CO¹³⁺ at a bond length of 0.3 in a magnetic field of 100: from a local energy fitted at a few configurations to a proof

An electron moves around two fixed nuclei on the z axis: A, of charge 8, at z = −0.15, and B, of charge 6, at z = 0.15. Its distances are a from A, b from B and ρ from the axis. A magnetic field of strength 100 is parallel to z. In the symmetric gauge, and with spin left out, it adds 100²/8 times the squared distance from the axis. E is the lowest level with angular momentum 0 about the z axis. In atomic units, without the constant Coulomb energy between A and B,
  H = −∇²/2 + V, with V = −8/a − 6/b + 1250ρ².
A large variational calculation gives E ≈ −34.0134 (computed), and the continuum starts at 50. The task is to prove a lower bound without a basis set.

Use the prolate spheroidal coordinates λ = 10(a + b)/3 and μ = 10(a − b)/3, and let p = λ² − μ², so that λ ≥ 1, −1 ≤ μ ≤ 1 and V = 225(1 − μ²)(λ² − 1)/8 − 280λ/(3p) + 40μ/(3p). The lowest state is unique and has no nodes, so it is a function of λ and μ. With Δ = ∇²,
  |∇λ|² = 400(λ² − 1)/(9p), |∇μ|² = 400(1 − μ²)/(9p), ∇λ·∇μ = 0, Δλ = 800λ/(9p), Δμ = −800μ/(9p).

The local energy of φ = exp(−S) is
  W = Hφ/φ = V + ΔS/2 − |∇S|²/2.
For any state ψ of this form, integration by parts gives ⟨ψ|H − W|ψ⟩ = ∫|∇ψ − ψ∇φ/φ|²/2 ≥ 0, so E ≥ inf W (Barta's inequality). Here S must be finite inside the region. It may have cusps, but no kink across a surface, which would add a delta function to W. It is easy to choose the coefficients that maximize the lowest W on a sample of configurations, but that proves nothing, since the optimum tends to push W down wherever it is not sampled. So minimize W numerically to find a counterexample, a simple configuration where W is lower, add it to the sample, and optimize again. The coefficients are rounded one at a time, optimizing the rest again. Rounding can lower W a little. The final bound is a round number just below inf W, and its gap to E comes from the printed numbers. Where W can diverge, the constraint is that its leading coefficient is not negative. Limits are for ε → 0⁺.

Take S = αλ + βμ + γλ²(1 − μ²) + δ(1 − μ²)(λ² − 1)/λ + ημ³, for which
  ∂S/∂λ = −δ(1 − μ²)(λ² − 1)/λ² + α + 2δ(1 − μ²) + 2γλ(1 − μ²),
  ∂S/∂μ = β − 2δμ(λ² − 1)/λ + 3ημ² − 2γλ²μ,
  ΔS = 800δ(1 − μ²)(λ² − 1)²/(9λ³p) − 800δ(1 − μ²)(λ² − 1)/(3λp) + 800γ(1 − μ²)(λ² − 1)/(9p) + 800αλ/(9p) + 1600δλ(1 − μ²)/(9p) + 1600δμ²(λ² − 1)/(9λp) + 800ημ(1 − μ²)/(3p) − 800βμ/(9p) + 800γλ²(1 − μ²)/(9p) − 800ημ³/(3p) + 1600γλ²μ²/(9p).
The last three terms of S were picked by scanning about 40 simple ones, with constants sized from the variational wave function. That scan already optimized S over all configurations, and proved E ≥ −39.1 with
  S = 1.41λ + 0.43μ + 0.41λ²(1 − μ²) − 0.23(1 − μ²)(λ² − 1)/λ − 0.08μ³.
Here the coefficients are found again from a sample, and the known optimum's gap to E sets how finely to round, and when to stop.

Begin with a sample of typical configurations, drawn at random from the variational wave function and moved to the nearest points of a coarse grid:
  λ = 1.25, μ = −1 (on the axis, 0.038 from A): W ≈ −231.1 + 98.77α + 79.01β + 246.9γ + 71.11δ + 237η − (4.714α)²
  λ = 1.5, μ = 0 (in the midplane): W ≈ −27.07 + 29.63α + 69.14γ + 19.02δ − (3.514α + 10.54γ + 5.075δ)² − (3.143β)²
  λ = 1.1, μ = −1 (on the axis, 0.015 from A): W ≈ −552.4 + 232.8α + 211.6β + 512.2γ + 80.81δ + 634.9η − (4.714α)²
  λ = 2, μ = −1 (on the axis, 0.15 from A): W ≈ −66.7 + 29.6α + 14.8β + 119γ + 44.4δ + 44.4η − (4.71α)²
  λ = 2, μ = 1 (on the axis, 0.15 from B): W ≈ −57.78 + 29.63α − 14.81β + 118.5γ + 44.44δ − 44.44η − (4.714α)²
  λ = 1.1, μ = 0 (in the midplane): W ≈ −78.9 + 40.4α + 52.2γ + 61δ − (1.96α + 4.32γ + 3.59δ)² − (4.29β)²

Round 1. The best coefficients for the sample are about η = 0.22, δ = 0.091, γ = 0.271, β = 0.004 and α = 1.153, and the lowest W in it is then −26.8. That is above the computed E, so W must be lower somewhere else.
A counterexample is λ = 1 + ε, μ = 1 (at B), where
  εW → 200α/9 − 200β/9 + 400γ/9 − 200η/3 − 40.
With these coefficients that is −17, so W → −∞. Add it to the sample.

Round 2. The best coefficients for the sample are about η = 0.12, δ = −0.17, γ = 0.38, β = −0.009 and α = 1.394, and the lowest W in it is then −27.4. That is above the computed E, so W must be lower somewhere else.
A counterexample is λ = 1, μ = −0.8 (between A and B, 0.030 from A), where
  W ≈ −288.89 + 123.46α + 98.765β + 202.47γ + 88.889δ + 82.963η − (4.714β + 7.5425γ + 9.051η)².
With these coefficients that is −61.2. Add it to the sample.

Round 3. The best coefficients for the sample are about η = −0.024, δ = −0.27, γ = 0.423, β = 0.37 and α = 1.5, and the lowest W in it is then −29.8. That is above the computed E, so W must be lower somewhere else.
A counterexample is λ = 2, μ = −0.5 (0.23 from A), where
  W ≈ 11.73 + 23.7α + 5.926β + 85.93γ + 14.44δ − 8.889η − (4.216α + 12.65γ + 3.953δ)² − (2.108β + 8.433γ + 3.162δ + 1.581η)².
With these coefficients that is −42.3. Add it to the sample.

Round 4. The best coefficients for the sample are about η = −0.048, δ = −0.182, γ = 0.359, β = 0.495 and α = 1.434, and the lowest W in it is then −31.8. That is above the computed E, so W must be lower somewhere else.
A counterexample is λ = 1, μ = 0.97 (between A and B, 0.0045 from B), where
  W ≈ −1360.4 + 752.02α − 729.46β + 1459.6γ + 88.889δ − 1929.7η − (4.714β − 9.1452γ + 13.306η)².
With these coefficients that is −45.2. Add it to the sample.

Round 5. The best coefficients for the sample are about η = −0.049, δ = −0.2, γ = 0.365, β = 0.49 and α = 1.44, and the lowest W in it is then −32.0. That is above the computed E, so W must be lower somewhere else.
A counterexample is λ = 1, μ = 0.9 (between A and B, 0.015 from B), where
  W ≈ −428.07 + 233.92α − 210.53β + 423.39γ + 88.889δ − 391.58η − (4.714β − 8.4853γ + 11.455η)².
With these coefficients that is −40.3. Add it to the sample.

Round 6. The best coefficients for the sample are about η = −0.051, δ = −0.235, γ = 0.377, β = 0.48 and α = 1.455, and the lowest W in it is then −32.4. That is above the computed E, so W must be lower somewhere else.
A counterexample is λ = 1, μ = 0.5 (between A and B, 0.075 from B), where
  W ≈ −115.56 + 59.259α − 29.63β + 74.074γ + 88.889δ + 44.444η − (4.714β − 4.714γ + 3.5355η)².
With these coefficients that is −38.9. Add it to the sample.

Round 7. The best coefficients for the sample are about η = −0.03, δ = −0.176, γ = 0.355, β = 0.427 and α = 1.458, and the lowest W in it is then −32.6. That is above the computed E, so W must be lower somewhere else.
A counterexample is λ = 1.5, μ = −0.8 (0.11 from A), where
  W ≈ −80.9 + 41.4α + 22.1β + 114γ + 39δ + 18.6η − (4.15α + 4.49γ + 2.16δ)² − (2.23β + 8.02γ + 2.97δ + 4.28η)².
With these coefficients that is −40.7. Add it to the sample.

Round 8. The best coefficients for the sample are about η = −0.078, δ = −0.14, γ = 0.406, β = 0.478 and α = 1.31, and the lowest W in it is then −37.9.
A counterexample is λ = 1, μ = ε − 1 (at A), where
  εW → 200α/9 + 200β/9 + 400γ/9 + 200η/3 − 160/3.
With these coefficients that is −0.76, so W → −∞. Add it to the sample.

Round 9. The best coefficients for the sample are about η = −0.07, δ = −0.15, γ = 0.407, β = 0.48 and α = 1.32, and the lowest W in it is then −38.0.
A counterexample is λ = 1, μ = 0.8 (between A and B, 0.030 from B), where
  W ≈ −229.63 + 123.46α − 98.765β + 202.47γ + 88.889δ − 82.963η − (4.714β − 7.5425γ + 9.051η)².
With these coefficients that is −41.3. Add it to the sample.

Round 10. The best coefficients for the sample are about η = −0.073, δ = −0.18, γ = 0.415, β = 0.45 and α = 1.34, and the lowest W in it is then −38.1.
A counterexample is λ = 1.7, μ = −0.6 (0.17 from A), where
  W ≈ −31.86 + 29.86α + 10.54β + 90.29γ + 22.96δ − 8.854η − (4.074α + 8.866γ + 3.51δ)² − (2.371β + 8.222γ + 3.163δ + 2.561η)².
With these coefficients that is −39.3. Add it to the sample.

Round 11. The best coefficients for the sample are about η = −0.07, δ = −0.18, γ = 0.4, β = 0.453 and α = 1.36, and the lowest W in it is then −38.4.
A counterexample is λ = 1, μ = 0.7 (between A and B, 0.045 from B), where
  W ≈ −164.7 + 87.15α − 61β + 129.8γ + 88.89δ + 3.66η − (4.714β − 6.6γ + 6.93η)².
With these coefficients that is −39.1. Add it to the sample.

Round 12. The best coefficients for the sample are about η = −0.074, δ = −0.21, γ = 0.414, β = 0.43 and α = 1.37, and the lowest W in it is then −38.5.
No configuration is much lower now. With S = 1.37λ + 0.43μ + 0.414λ²(1 − μ²) − 0.21(1 − μ²)(λ² − 1)/λ − 0.074μ³, the inequality W ≥ −39, with its denominators cleared, was verified rigorously for all configurations by Bernstein subdivision. That proves E ≥ −39, which leaves a gap of 5.0 to the computed E. This bound is better than the −39.1 that the scan had already proved. Without rounding, the lowest W in the sample could reach −38.4 (computed). So no coefficients can give more than about that, and the rest of the gap needs more terms.